A lower bound worked in full for PH₂⁻, (4e, 4o)

The model geometry is C2v, with these bond lengths in Å: each P–H 1.45. Angle: H1–P–H2 91°. H is the Coulomb Hamiltonian of 4 electrons in the 4 natural orbitals of a ¹A₁ CASSCF/cc-pVDZ solution, with 7 inner orbitals (4 a₁, 2 b₁, 1 b₂) kept full.

Orbitals (C2v labels; main atomic weights):
1 (a₁): σ(P–H); P 3p 51%, H 1s 47%
2 (b₂): σ(P–H); H 1s 57%, P 3p 42%
3 (b₂): σ*(P–H); P 3p 55%, H 1s 42%
4 (a₁): σ*(P–H); H 1s 47%, P 3p 36%

With E_pq = Σ_σ a†_pσ a_qσ, and leaving out the constant energy of the nuclei and inner orbitals, H = Σ h_pq E_pq + ½ Σ (pq|rs)(E_pq E_rs − δ_qr E_ps). The integrals below, rounded to whole millihartrees (mEh), define this finite model, whose lower bounds say nothing about the continuum. Those not related to them by permutation symmetry are zero.
h₁₁ = −1410, h₂₂ = −1359, h₃₃ = −767, h₄₄ = −794, h₁₄ = −18, h₂₃ = 44
(11|11) = 431, (22|22) = 426, (33|33) = 426, (44|44) = 479, (11|22) = 411, (11|33) = 396, (11|44) = 440, (22|33) = 410, (22|44) = 429, (33|44) = 425
(12|12) = 115, (13|13) = 55, (14|14) = 80, (23|23) = 85, (24|24) = 72, (34|34) = 110
(11|14) = −2, (11|23) = −38, (12|13) = −62, (12|24) = −70, (12|34) = 103, (13|24) = 60, (13|34) = −67, (14|22) = −25, (14|23) = 65, (14|33) = −20, (14|44) = −14, (22|23) = −31, (23|33) = −16, (23|44) = −49, (24|34) = −76

Enclose its lowest singlet energy E by a trial state and a certificate short enough to check.

Energy bounds are rounded outwards (lower ones down, upper ones up), and floors on eigenvalues and the certificate's constant are rounded down. Gaps come from the printed energies.

The determinant Φ with occupations |2200⟩ has E₀ = 2h₁₁ + 2h₂₂ + (11|11) + (22|22) + 4(11|22) − 2(12|12) = −3267. These orthogonal functions have its spin:
E₃₂²Φ/2, with coupling to Φ (23|23) = 85, lies −2h₂₂ + 2h₃₃ − (22|22) + (33|33) − 4(11|22) + 4(11|33) + 2(12|12) − 2(13|13) = 1244 above it
E₄₁²Φ/2, with coupling to Φ (14|14) = 80, lies −2h₁₁ + 2h₄₄ − (11|11) + (44|44) − 4(11|22) + 4(22|44) + 2(12|12) − 2(24|24) = 1438 above it
E₃₁E₄₂Φ, with squared norm 4 and coupling to Φ 4(13|24) − 2(14|23) = 110
E₄₂²Φ/2, with coupling to Φ (24|24) = 72
E₃₁²Φ/2, with coupling to Φ (13|13) = 55
On Φ and these, H − E₀ has the lower triangle [0; 85, 1244; 80, 0, 1438; 110, −336, −336, 5520; 72, 110, 115, 34, 1369; 55, 115, 110, 34, 0, 1337]. The coefficients 1, −0.07, −0.06, −0.03, −0.04, −0.03 give E ≤ −3267 − 17.9569/1.0146 ≤ −3284.69. Full CI, which is numerically exact, gives E ≤ −3296.353, so the correlation energy E₀ − E is 29.353 mEh.

On 4 electrons, H is a sum over pairs of K = (h + h′)/3 + v, where h and h′ act on the pair's two electrons and v is their repulsion. A singlet has on average 3 singlet and 3 triplet pairs. Each costs at least K's lowest eigenvalue for its spin (the D condition). The normalized pair 11 has 2×(−1410)/3 + 431 = −509.0, and 12 has (−1410 − 1359)/3 + 411 ± 115. Here are K's blocks, as rounded lower triangles, each with a floor on its eigenvalues that was proved by exact elimination.
Singlet 11, 14, 22, 23, 33, 44: [−509.0; −11.3, −214.7; 115.0, −99.0, −480.0; −87.7, 163.0, −23.1, −213.7; 55.0, −94.8, 85.0, −1.9, −85.3; 80.0, −28.3, 72.0, −107.5, 110.0, −50.3] ≥ −633.2
Singlet 12, 13, 24, 34: [−397.0; −85.3, −274.7; −101.0, 168.0, −216.7; 125.0, −93.0, −110.3, 14.7] ≥ −456.4
Triplet 12, 13, 24, 34: [−627.0; 38.7, −384.7; −39.0, 38.0, −360.7; −5.0, −41.0, 41.7, −205.3] ≥ −640.4
Triplet 14, 23: [−374.7; 43.0, −383.7] ≥ −422.5
So E ≥ −3×633.2 − 3×640.4 = −3820.8, a gap of 1787% of the correlation energy.

Holes give the Q condition. The full shell has the Fock elements F₁₁ = −1410 + 431 + 2×411 − 115 + 2×396 − 55 + 2×440 − 80 = 1265, F₂₂ = −1359 + 426 + 2×411 − 115 + 2×410 − 85 + 2×429 − 72 = 1295, F₃₃ = −767 + 426 + 2×396 − 55 + 2×410 − 85 + 2×425 − 110 = 1871, F₄₄ = −794 + 479 + 2×440 − 80 + 2×429 − 72 + 2×425 − 110 = 2011, F₁₄ = 13 and F₂₃ = −39, and the energy tr(h + F) = 2112. Its 4 holes have −F for h and the same repulsion, and form 3 singlet and 3 triplet pairs.
Singlet 11, 14, 22, 23, 33, 44: [−412.3; −9.0, −572.0; 115.0, −99.0, −437.3; −87.7, 163.0, −25.5, −560.3; 55.0, −94.8, 85.0, −4.2, −821.3; 80.0, −25.9, 72.0, −107.5, 110.0, −861.7] ≥ −983.6
Singlet 12, 13, 24, 34: [−327.3; −87.0, −594.3; −99.3, 168.0, −601.0; 125.0, −91.3, −112.0, −759.0] ≥ −827.4
Triplet 12, 13, 24, 34: [−557.3; 37.0, −704.3; −40.7, 38.0, −745.0; −5.0, −42.7, 40.0, −979.0] ≥ −994.1
Triplet 14, 23: [−732.0; 43.0, −730.3] ≥ −774.2
So E ≥ 2112 − 3×983.6 − 3×994.1 = −3821.1, a gap of 1788%.

Subtracting squares first does better. Let γ_pq = ⟨E_pq⟩ and Γ_pq,rs = Σ_στ ⟨a†_pσ a†_qτ a_sτ a_rσ⟩ = Γ_qp,sr = Γ_rs,pq in a real state, so that ⟨H⟩ = Σ h_pq γ_pq + ½ Σ (pr|qs) Γ_pq,rs. ‖B‖² is ⟨B†B⟩ summed over any spin components, P†_pq = a†_p↑a†_q↓ + a†_q↑a†_p↓ (one term if p = q), and σ_pq = a†_p σ a_q with Pauli's matrices.
s₁ = ‖P†₁₂ − 0.88P†₁₃ − 0.77P†₂₄ + 0.1P†₃₄‖² = 4.7546 − 1.7744γ₁₁ − 1.5929γ₂₂ − 0.7844γ₃₃ − 0.6029γ₄₄ + 1.716γ₁₄ + 1.914γ₂₃ + Γ₁₂,₁₂ + Γ₁₂,₂₁ + 0.7744Γ₁₃,₁₃ + 0.7744Γ₁₃,₃₁ + 0.5929Γ₂₄,₂₄ + 0.5929Γ₂₄,₄₂ + 0.01Γ₃₄,₃₄ + 0.01Γ₃₄,₄₃ − 1.76Γ₁₂,₁₃ − 1.54Γ₁₂,₂₄ − 1.76Γ₁₂,₃₁ + 0.2Γ₁₂,₃₄ − 1.54Γ₁₂,₄₂ + 0.2Γ₁₂,₄₃ + 1.3552Γ₁₃,₂₄ − 0.176Γ₁₃,₃₄ + 1.3552Γ₁₃,₄₂ − 0.176Γ₁₃,₄₃ − 0.154Γ₂₄,₃₄ − 0.154Γ₂₄,₄₃
s₂ = ‖P†₂₂ + 0.97P†₁₁ + 0.14P†₄₄ + 0.12P†₃₃‖² = 1.9749 − 0.9409γ₁₁ − γ₂₂ − 0.0144γ₃₃ − 0.0196γ₄₄ + 0.47045Γ₁₁,₁₁ + 0.5Γ₂₂,₂₂ + 0.0072Γ₃₃,₃₃ + 0.0098Γ₄₄,₄₄ + 0.97Γ₁₁,₂₂ + 0.1164Γ₁₁,₃₃ + 0.1358Γ₁₁,₄₄ + 0.12Γ₂₂,₃₃ + 0.14Γ₂₂,₄₄ + 0.0168Γ₃₃,₄₄
s₃ = ‖P†₁₂ + 0.91P†₁₃ + 0.27P†₂₄ + 0.09P†₃₄‖² = 3.8182 − 1.8281γ₁₁ − 1.0729γ₂₂ − 0.8362γ₃₃ − 0.081γ₄₄ − 0.7038γ₁₄ − 1.8686γ₂₃ + Γ₁₂,₁₂ + Γ₁₂,₂₁ + 0.8281Γ₁₃,₁₃ + 0.8281Γ₁₃,₃₁ + 0.0729Γ₂₄,₂₄ + 0.0729Γ₂₄,₄₂ + 0.0081Γ₃₄,₃₄ + 0.0081Γ₃₄,₄₃ + 1.82Γ₁₂,₁₃ + 0.54Γ₁₂,₂₄ + 1.82Γ₁₂,₃₁ + 0.18Γ₁₂,₃₄ + 0.54Γ₁₂,₄₂ + 0.18Γ₁₂,₄₃ + 0.4914Γ₁₃,₂₄ + 0.1638Γ₁₃,₃₄ + 0.4914Γ₁₃,₄₂ + 0.1638Γ₁₃,₄₃ + 0.0486Γ₂₄,₃₄ + 0.0486Γ₂₄,₄₃
s₄ = ‖P†₂₃ + 0.73P†₁₄ − 0.68P†₁₁ − 0.07P†₄₄‖² = 3.5331 − 0.9953γ₁₁ − γ₂₂ − γ₃₃ − 0.5378γ₄₄ + 1.095γ₁₄ + 0.2312Γ₁₁,₁₁ + 0.5329Γ₁₄,₁₄ + 0.5329Γ₁₄,₄₁ + Γ₂₃,₂₃ + Γ₂₃,₃₂ + 0.00245Γ₄₄,₄₄ − 0.9928Γ₁₁,₁₄ − 1.36Γ₁₁,₂₃ + 0.0476Γ₁₁,₄₄ + 1.46Γ₁₄,₂₃ + 1.46Γ₁₄,₃₂ − 0.1022Γ₁₄,₄₄ − 0.14Γ₂₃,₄₄
s₅ = ‖P†₁₄ + 0.79P†₂₃ − 0.57P†₂₂ − 0.05P†₃₃‖² = 3.5756 − γ₁₁ − 0.949γ₂₂ − 0.6266γ₃₃ − γ₄₄ + 0.9796γ₂₃ + Γ₁₄,₁₄ + Γ₁₄,₄₁ + 0.16245Γ₂₂,₂₂ + 0.6241Γ₂₃,₂₃ + 0.6241Γ₂₃,₃₂ + 0.00125Γ₃₃,₃₃ − 1.14Γ₁₄,₂₂ + 1.58Γ₁₄,₂₃ + 1.58Γ₁₄,₃₂ − 0.1Γ₁₄,₃₃ − 0.9006Γ₂₂,₂₃ + 0.0285Γ₂₂,₃₃ − 0.079Γ₂₃,₃₃
s₆ = ‖σ₂₃ + 0.97σ₁₄ − 0.12σ₃₂ − 0.12σ₄₁‖² = 0.0432γ₁₁ + 0.0432γ₂₂ + 3γ₃₃ + 2.8227γ₄₄ − 1.9106Γ₁₄,₁₄ − 0.9553Γ₁₄,₄₁ − 2.0288Γ₂₃,₂₃ − 1.0144Γ₂₃,₃₂ + 0.6984Γ₁₁,₄₄ + 0.9456Γ₁₂,₃₄ + 0.4728Γ₁₂,₄₃ − 3.9376Γ₁₃,₂₄ − 1.9688Γ₁₃,₄₂ + 0.72Γ₂₂,₃₃
s₇ = ‖σ₂₄ + 0.84σ₁₃ − 0.1σ₄₂ − 0.08σ₃₁‖² = 0.0192γ₁₁ + 0.03γ₂₂ + 2.1168γ₃₃ + 3γ₄₄ − 1.424Γ₁₃,₁₃ − 0.712Γ₁₃,₃₁ − 2.02Γ₂₄,₂₄ − 1.01Γ₂₄,₄₂ + 0.4032Γ₁₁,₃₃ + 0.328Γ₁₂,₃₄ + 0.656Γ₁₂,₄₃ − 3.392Γ₁₄,₂₃ − 1.696Γ₁₄,₃₂ + 0.6Γ₂₂,₄₄
s₈ = ‖E₂₃ + 0.63E₁₄ + 0.14E₃₂ + 0.14E₄₁‖² = 0.0196γ₁₁ + 0.0196γ₂₂ + γ₃₃ + 0.3969γ₄₄ + 0.4165Γ₁₄,₄₁ + 1.0196Γ₂₃,₃₂ + 0.1764Γ₁₁,₄₄ + 0.4564Γ₁₂,₄₃ + 1.2992Γ₁₃,₄₂ + 0.28Γ₂₂,₃₃
s₉ = ‖P†₂₄ − 0.58P†₁₃ + 0.26P†₁₂ + 0.03P†₃₄‖² = 2.8098 − 0.404γ₁₁ − 1.0676γ₂₂ − 0.3373γ₃₃ − 1.0009γ₄₄ − 0.4852γ₁₄ + 0.2416γ₂₃ + 0.0676Γ₁₂,₁₂ + 0.0676Γ₁₂,₂₁ + 0.3364Γ₁₃,₁₃ + 0.3364Γ₁₃,₃₁ + Γ₂₄,₂₄ + Γ₂₄,₄₂ + 0.0009Γ₃₄,₃₄ + 0.0009Γ₃₄,₄₃ − 0.3016Γ₁₂,₁₃ + 0.52Γ₁₂,₂₄ − 0.3016Γ₁₂,₃₁ + 0.0156Γ₁₂,₃₄ + 0.52Γ₁₂,₄₂ + 0.0156Γ₁₂,₄₃ − 1.16Γ₁₃,₂₄ − 0.0348Γ₁₃,₃₄ − 1.16Γ₁₃,₄₂ − 0.0348Γ₁₃,₄₃ + 0.06Γ₂₄,₃₄ + 0.06Γ₂₄,₄₃
s₁₀ = ‖E₁₄ − 0.64E₂₃ + 0.04E₄₁ + 0.03E₃₂‖² = 0.0016γ₁₁ + 0.0009γ₂₂ + 0.4096γ₃₃ + γ₄₄ + 1.0016Γ₁₄,₄₁ + 0.4105Γ₂₃,₃₂ + 0.08Γ₁₁,₄₄ + 0.0088Γ₁₂,₄₃ − 1.2776Γ₁₃,₄₂ − 0.0384Γ₂₂,₃₃

In ⟨H⟩ − 94.4s₁ − 116s₂ − 28.6s₃ − 81s₄ − 109s₅ − 53.7s₆ − 63.6s₇ − 27s₈ − 4s₉ − 3s₁₀, these coefficients change:
constant: −4.7546×94.4 − 1.9749×116 − 3.8182×28.6 − 3.5331×81 − 3.5756×109 − 2.8098×4 ≥ −1474.29
γ₁₁: −1410 + 1.7744×94.4 + 0.9409×116 + 1.8281×28.6 + 0.9953×81 + 109 − 0.0432×53.7 − 0.0192×63.6 − 0.0196×27 + 0.404×4 − 0.0016×3 ≈ −893.91
γ₂₂: −1359 + 1.5929×94.4 + 116 + 1.0729×28.6 + 81 + 0.949×109 − 0.0432×53.7 − 0.03×63.6 − 0.0196×27 + 1.0676×4 − 0.0009×3 ≈ −877.99
γ₃₃: −767 + 0.7844×94.4 + 0.0144×116 + 0.8362×28.6 + 81 + 0.6266×109 − 3×53.7 − 2.1168×63.6 − 27 + 0.3373×4 − 0.4096×3 ≈ −840.68
γ₄₄: −794 + 0.6029×94.4 + 0.0196×116 + 0.081×28.6 + 0.5378×81 + 109 − 2.8227×53.7 − 3×63.6 − 0.3969×27 + 1.0009×4 − 3 ≈ −932.03
γ₁₄: −36 − 1.716×94.4 + 0.7038×28.6 − 1.095×81 + 0.4852×4 ≈ −264.62
γ₂₃: 88 − 1.914×94.4 + 1.8686×28.6 − 0.9796×109 − 0.2416×4 ≈ −146.98
Γ₁₁,₁₁: 215.5 − 0.47045×116 − 0.2312×81 ≈ 142.2
Γ₁₂,₁₂: 411 − 94.4 − 28.6 − 0.0676×4 ≈ 287.73
Γ₁₂,₂₁: 115 − 94.4 − 28.6 − 0.0676×4 ≈ −8.27
Γ₁₃,₁₃: 396 − 0.7744×94.4 − 0.8281×28.6 + 1.424×63.6 − 0.3364×4 ≈ 388.43
Γ₁₃,₃₁: 55 − 0.7744×94.4 − 0.8281×28.6 + 0.712×63.6 − 0.3364×4 ≈ 2.15
Γ₁₄,₁₄: 440 − 0.5329×81 − 109 + 1.9106×53.7 ≈ 390.43
Γ₁₄,₄₁: 80 − 0.5329×81 − 109 + 0.9553×53.7 − 0.4165×27 − 1.0016×3 ≈ −35.12
Γ₂₂,₂₂: 213 − 0.5×116 − 0.16245×109 ≈ 137.29
Γ₂₃,₂₃: 410 − 81 − 0.6241×109 + 2.0288×53.7 ≈ 369.92
Γ₂₃,₃₂: 85 − 81 − 0.6241×109 + 1.0144×53.7 − 1.0196×27 − 0.4105×3 ≈ −38.31
Γ₂₄,₂₄: 429 − 0.5929×94.4 − 0.0729×28.6 + 2.02×63.6 − 4 ≈ 495.42
Γ₂₄,₄₂: 72 − 0.5929×94.4 − 0.0729×28.6 + 1.01×63.6 − 4 ≈ 74.18
Γ₃₃,₃₃: 213 − 0.0072×116 − 0.00125×109 ≈ 212.03
Γ₃₄,₃₄: 425 − 0.01×94.4 − 0.0081×28.6 − 0.0009×4 ≈ 423.82
Γ₃₄,₄₃: 110 − 0.01×94.4 − 0.0081×28.6 − 0.0009×4 ≈ 108.82
Γ₄₄,₄₄: 239.5 − 0.0098×116 − 0.00245×81 ≈ 238.16
Γ₁₁,₁₄: −4 + 0.9928×81 ≈ 76.42
Γ₁₁,₂₂: 115 − 0.97×116 = 2.48
Γ₁₁,₂₃: −124 + 1.36×81 = −13.84
Γ₁₁,₃₃: 55 − 0.1164×116 − 0.4032×63.6 ≈ 15.85
Γ₁₁,₄₄: 80 − 0.1358×116 − 0.0476×81 − 0.6984×53.7 − 0.1764×27 − 0.08×3 ≈ 17.88
Γ₁₂,₁₃: −76 + 1.76×94.4 − 1.82×28.6 + 0.3016×4 ≈ 39.3
Γ₁₂,₂₄: −140 + 1.54×94.4 − 0.54×28.6 − 0.52×4 ≈ −12.15
Γ₁₂,₃₁: −124 + 1.76×94.4 − 1.82×28.6 + 0.3016×4 ≈ −8.7
Γ₁₂,₃₄: 120 − 0.2×94.4 − 0.18×28.6 − 0.9456×53.7 − 0.328×63.6 − 0.0156×4 ≈ 24.27
Γ₁₂,₄₂: −50 + 1.54×94.4 − 0.54×28.6 − 0.52×4 ≈ 77.85
Γ₁₂,₄₃: 130 − 0.2×94.4 − 0.18×28.6 − 0.4728×53.7 − 0.656×63.6 − 0.4564×27 − 0.0156×4 − 0.0088×3 ≈ 26.45
Γ₁₃,₂₄: 206 − 1.3552×94.4 − 0.4914×28.6 + 3.9376×53.7 + 1.16×4 ≈ 280.1
Γ₁₃,₃₄: −134 + 0.176×94.4 − 0.1638×28.6 + 0.0348×4 ≈ −121.93
Γ₁₃,₄₂: 130 − 1.3552×94.4 − 0.4914×28.6 + 1.9688×53.7 − 1.2992×27 + 1.16×4 + 1.2776×3 ≈ 67.13
Γ₁₃,₄₃: −40 + 0.176×94.4 − 0.1638×28.6 + 0.0348×4 ≈ −27.93
Γ₁₄,₂₂: −140 + 1.14×109 = −15.74
Γ₁₄,₂₃: 206 − 1.46×81 − 1.58×109 + 3.392×63.6 ≈ 131.25
Γ₁₄,₃₂: 120 − 1.46×81 − 1.58×109 + 1.696×63.6 ≈ −62.61
Γ₁₄,₃₃: −134 + 0.1×109 = −123.1
Γ₁₄,₄₄: −28 + 0.1022×81 ≈ −19.72
Γ₂₂,₂₃: −62 + 0.9006×109 ≈ 36.17
Γ₂₂,₃₃: 85 − 0.12×116 − 0.0285×109 − 0.72×53.7 − 0.28×27 + 0.0384×3 ≈ 21.86
Γ₂₂,₄₄: 72 − 0.14×116 − 0.6×63.6 = 17.6
Γ₂₃,₃₃: −32 + 0.079×109 ≈ −23.39
Γ₂₃,₄₄: −152 + 0.14×81 = −140.66
Γ₂₄,₃₄: −98 + 0.154×94.4 − 0.0486×28.6 − 0.06×4 ≈ −85.09
Γ₂₄,₄₃: −152 + 0.154×94.4 − 0.0486×28.6 − 0.06×4 ≈ −139.09
Γ₃₃,₄₄: 110 − 0.0168×116 ≈ 108.05
Sharing each, unrounded, among its equal moments gives new integrals, and a new K.
Singlet 11, 14, 22, 23, 33, 44: [−311.54; −8.34, −253.33; 2.48, −11.13, −310.74; −9.79, 34.32, −9.07, −241.28; 15.85, −87.04, 21.86, −51.18, −136.39; 17.88, −76.32, 17.60, −99.46, 108.05, −145.02] ≥ −313.87
Singlet 12, 13, 24, 34: [−311.17; −9.20, −187.61; −11.25, 173.62, −33.74; 25.36, −119.03, −136.59, −58.26] ≥ −313.88
Triplet 12, 13, 24, 34: [−294.63; −0.50, −191.91; −0.90, 106.49, −182.10; −1.09, −2.90, 2.50, −275.90] ≥ −294.71
Triplet 14, 23: [−183.09; 96.93, −164.66] ≥ −271.25
So E ≥ −1474.29 − 3×313.88 − 3×294.71 = −3300.06, a gap of 13%, and with the short trial state −3300.06 ≤ E ≤ −3284.69.

What each square buys, with the weights optimized afresh each time:
square | E ≥ with those up to it | E ≥ with all but it
s₁ | −3565 | −3520
s₂ | −3401.1 | −3519
s₃ | −3377.5 | −3350.8
s₄ | −3361.3 | −3341.1
s₅ | −3334.4 | −3352.9
s₆ | −3320.1 | −3321.0
s₇ | −3305.3 | −3318.9
s₈ | −3300.1 | −3305.0
s₉ | −3299.6 | −3300.1
s₁₀ | −3299.6 | −3299.6

A semidefinite program over all squares of aa, a†a† and a†a (DQG) certifies −3297.030 (a gap of 2.3%, in 0.03 s). Adding T1 and T2′, the sums of two squares of cubic operators whose three-electron terms cancel, gives −3296.354 (exact but for rounding).